10 repelling beads joined by 9 springs into a tree

Classical beads a to j move in a plane. Each of the springs ab, bc, cd, cj, de, dg, dh, di, ef has the energy r²/2, and each of the 45 pairs of beads adds −ln r, r being their distance. Springs can cross. Enclose the lowest energy E₀.

Bounds are rounded outwards (lower ones down, upper ones up), the best c down, and energies in other dimensions up. Unless stated otherwise, gaps come from the printed bounds.

For any w > 0, −ln r ≥ m(w) − wr²/2 with m = (1 + ln w)/2, and equality at w = 1/r². Giving each pair a weight w leaves Σ m(w) plus a quadratic form in the positions, with the matrix Ω = L − L(w), where L is the springs' graph Laplacian and L(w) that of the weights. So Ω ⪰ 0 proves E₀ ≥ Σ m(w).

Equal weights. The degrees are 1, 2, 3, 5, 2, 1, 1, 1, 1, 1, and det(λ − L) = λ(λ − 1)²(λ⁷ − 16λ⁶ + 96λ⁵ − 276λ⁴ + 400λ³ − 282λ² + 90λ − 10). Its lowest nonzero root, 0.2357, must cover the eigenvalue 10w of L(w), so w = 0.02357 and E₀ ≥ −61.83.

Paths. There are 9, 15, 14, 6, 1 pairs at graph distances D = 1, 2, 3, 4, 5. Try w = c/D². By Cauchy–Schwarz a pair's r² is at most D times the sum of r² along a shortest path, so it loads each spring there by c/D, shared equally among such paths. The loads, divided by c, are
cd: 1 + 6/2 + 10/3 + 6/4 + 1/5 = 9.0333
de: 1 + 5/2 + 6/3 + 3/4 + 1/5 = 6.45
bc: 1 + 3/2 + 6/3 + 5/4 + 1/5 = 5.95
dg dh di: 1 + 4/2 + 3/3 + 1/4 = 4.25
cj: 1 + 2/2 + 5/3 + 1/4 = 3.9167
ef: 1 + 1/2 + 4/3 + 2/4 + 1/5 = 3.5333
ab: 1 + 1/2 + 2/3 + 4/4 + 1/5 = 3.3667
Loads up to 1 keep Ω ⪰ 0, so c ≈ 0.1107. The unrounded c gives m ≈ −0.6005, −1.2936, −1.6991, −1.9868, −2.2099 and E₀ ≥ −62.73. Testing Ω directly allows c = 0.1814, for −51.62.

Free weights. E is convex in the Gram matrix of the beads, so its minimum in 9 dimensions is easy to find, and its unrounded distances give the best w, here rounded down.
pairs | D | r | w | m | r in 2D
ab | 1 | 1.700 | 0.345 | −0.0321 | 1.70
bc | 1 | 2.602 | 0.147 | −0.4587 | 2.61
cd | 1 | 3.592 | 0.0774 | −0.7794 | 3.65
cj | 1 | 1.528 | 0.428 | 0.0757 | 1.53
de | 1 | 2.819 | 0.125 | −0.5397 | 2.91
dg dh di | 1 | 1.735 | 0.332 | −0.0513 | 1.55–1.73
ef | 1 | 1.768 | 0.319 | −0.0713 | 1.78
ac | 2 | 4.301 | 0.054 | −0.9594 | 4.31
bd | 2 | 6.098 | 0.0268 | −1.3097 | 6.17
bj | 2 | 2.576 | 0.15 | −0.4486 | 2.54
ce | 2 | 6.168 | 0.0262 | −1.3210 | 6.45
cg ch ci | 2 | 4.381 | 0.052 | −0.9783 | 3.68–5.10
df | 2 | 4.587 | 0.0475 | −1.0235 | 4.69
dj | 2 | 4.699 | 0.0452 | −1.0483 | 4.77
eg eh ei | 2 | 3.246 | 0.0948 | −0.6780 | 2.53–4.01
gh gi hi | 2 | 2.711 | 0.136 | −0.4976 | 1.74–3.15
ad | 3 | 7.779 | 0.0165 | −1.5522 | 7.85
aj | 3 | 4.072 | 0.0603 | −0.9042 | 4.04
be | 3 | 8.757 | 0.013 | −1.6714 | 9.03
bg bh bi | 3 | 6.681 | 0.0224 | −1.3993 | 5.81–7.44
cf | 3 | 7.880 | 0.0161 | −1.5645 | 8.22
ej | 3 | 6.945 | 0.0207 | −1.4388 | 7.35
fg fh fi | 3 | 4.826 | 0.0429 | −1.0744 | 4.09–5.71
gj hj ij | 3 | 5.536 | 0.0326 | −1.2117 | 4.64–6.37
ae | 4 | 10.455 | 0.00914 | −1.8475 | 10.73
ag ah ai | 4 | 8.294 | 0.0145 | −1.6168 | 7.39–9.06
bf | 4 | 10.478 | 0.0091 | −1.8497 | 10.80
fj | 4 | 8.548 | 0.0136 | −1.6488 | 9.04
af | 5 | 12.178 | 0.00674 | −1.9998 | 12.50
Ω has the diagonal 0.465, 1.242, 2.095, 3.666, 1.203, 0.459, 0.137, 0.137, 0.137, 0.184, and exact elimination finds only the positive pivots 0.465, 0.319, 0.196, 0.377, 0.446, 0.0008, 0.0006, 0.0005, 0.0004. So E₀ ≥ −44.92. Weights of 14 digits (<0.01 s) give −44.88, and with the best of 150 descents in 2D,
−44.88 ≤ E₀ ≤ −44.29.

Relative to the spring energy, which the virial theorem fixes at 22.5, the gap is 78% with equal weights, 82% with paths, 33% with the best c and 2.6% with free weights. The relaxed optimum spans 5 dimensions (numerically), with Σx² = 135, 8.26, 3.68, 3.68, 0.0298 along its principal axes. The trial has Σx² = 144, 10.7. Of the gap, from unrounded values, 0.2% is the quadratic form Ω, and the tangents lose 99.8%, led by the rows of gh (31.8%), eg (22.1%) and fg (11.1%). The best energies found in 1D (−41.82) and in 3D (−44.80) obey the same bound.